Ground-state bootstrap of a Kerr oscillator and two linear modes

Bosonic modes a, b and c have, with no cut-off on the number of quanta,
  H = a†²a² − a†a + 2b†b + c†c − 0.5(a†b + b†a) − (b†c + c†b).
Bound its lowest eigenvalue E₀ on both sides.

Bounds, including derived ones, are rounded outwards (lower ones down, upper ones up). Widths and percentages come from the printed numbers.

H conserves a†a + b†b + c†c. Means are taken in a ground state, averaged over all phase rotations that fix H and complex conjugation, so they are real. The equations of motion are
  [a, H] = 2a†a² − a − 0.5b
  [b, H] = −0.5a + 2b − c
  [c, H] = −b + c
Stationarity, ⟨[O, H]⟩ = 0, gives
  O = a†b: −2⟨a†b†a²⟩ − 0.5⟨a†a⟩ + 3⟨b†a⟩ − ⟨c†a⟩ + 0.5⟨b†b⟩ = 0
  O = c†b: −0.5⟨c†a⟩ + ⟨b†b⟩ + ⟨c†b⟩ − ⟨c†c⟩ = 0
No operator lowers the ground energy, so ⟨O†[H, O]⟩ ≥ 0:
  O = a: −2⟨a†²a²⟩ + ⟨a†a⟩ + 0.5⟨b†a⟩ ≥ 0
  O = a†: 2⟨a†²a²⟩ + 3⟨a†a⟩ − 0.5⟨b†a⟩ − 1 ≥ 0
  O = b: 0.5⟨b†a⟩ − 2⟨b†b⟩ + ⟨c†b⟩ ≥ 0
  O = b†: −0.5⟨b†a⟩ + 2⟨b†b⟩ − ⟨c†b⟩ + 2 ≥ 0
  O = a†a: 0.5⟨b†a⟩ ≥ 0
  O = a†b: 2⟨a†²b†a²b⟩ + 0.5⟨a†b†a²⟩ + ⟨a†b†ab⟩ + ⟨a†c†ab⟩ − 0.5⟨b†²ab⟩ + 0.5⟨b†a⟩ − 3⟨b†b⟩ + ⟨c†b⟩ ≥ 0

A product of two consecutive integers is nonnegative, so it may be subtracted:
  H − 0.63(a†a − 1)(a†a − 2) = 0.37a†²a² + 0.26a†a − 0.5(a†b + b†a) + 2b†b − (b†c + c†b) + c†c − 1.26
This equals −1.26 + 0.37(a†²)(a²) + v†Gv, where the positive pivots of G's Gaussian elimination show that it is a sum of squares:
  v = (c, b, a), G = [1, −1, 0; −1, 2, −0.5; 0, −0.5, 0.26], pivots ≈ 1.0, 1.0, 0.010
    v†Gv = 0.26a†a − 0.5(a†b + b†a) + 2b†b − (b†c + c†b) + c†c
So E₀ ≥ −1.26. With squares only, the optimum has ⟨(a†a − 1)(a†a − 2)⟩ = −0.11, which no whole number of quanta allows. Imposing (a†a − 1)(a†a − 2) ≥ 0, chosen near the mean number of quanta that diagonalization gives, closes 8.8% of its distance from the best upper bound found below.

By themselves, squares O†O with O above weight 2 add nothing, since their leading terms can't cancel. They count in the rows that impose both ⟨O†O⟩ ≥ 0 and ⟨O†[H, O]⟩ ≥ 0, which do not use the products. The weights are 1 for a and 2 for b and c. The table has the least and greatest ⟨H⟩ that the constraints allow, for all O up to a weight, from exactly checked semidefinite duals. The width between them is relative to 0.704, the best upper bound's gain over the best coherent state, whose energy is about −0.391. The solver failed at weight 3.

constraints | free moments | lower | upper | width | seconds
squares only | 7 | −1.266 | none | — | 0.02
squares and such products | 7 | −1.251 | none | — | 0.02
both, weight 2 | 7 | −1.266 | −0.195 | 1.5 | 0.05
both, weight 4 | 31 | −1.095483038 | −1.095483037 | 1.4×10⁻⁹ | 0.2

A trial state with 18 oscillator states a mode gives E₀ ≤ −1.095483037.

With ⟨H⟩ at most the trial state's energy, the constraints bound other means, beside uncertified values.

mean of | certified at weight 4 | an optimum with squares only
a†a | [0.95714, 0.95715] | 1.12
b†b | [0.03490, 0.03491] | 0.28
c†c | [0.007949, 0.007950] | 0.28
a†²a² | [−0.00001, 0.00001] | 0.14
a†b + b†a | [0.36556, 0.36557] | 1.12
a†b†ab | [−0.00001, 0.00001] | not fixed

The best coherent state, rounded to a = 0.8, b = 0.4 and c = 0.4, gives E₀ ≤ −0.390. On the Fock states |0, 0, 1⟩, |0, 1, 0⟩, |1, 0, 0⟩,
  H = [1, −1, 0; −1, 2, −0.5; 0, −0.5, −1],
and the vector (0.09, 0.19, 1) gives E₀ ≤ −1.09547. The ratio ⟨a†²a²⟩/⟨a†a⟩² is in [0, 0.0001], so the number distribution is narrower than Poisson's. The covariance of a†a and b†b is negative, in [−0.03343, −0.03339].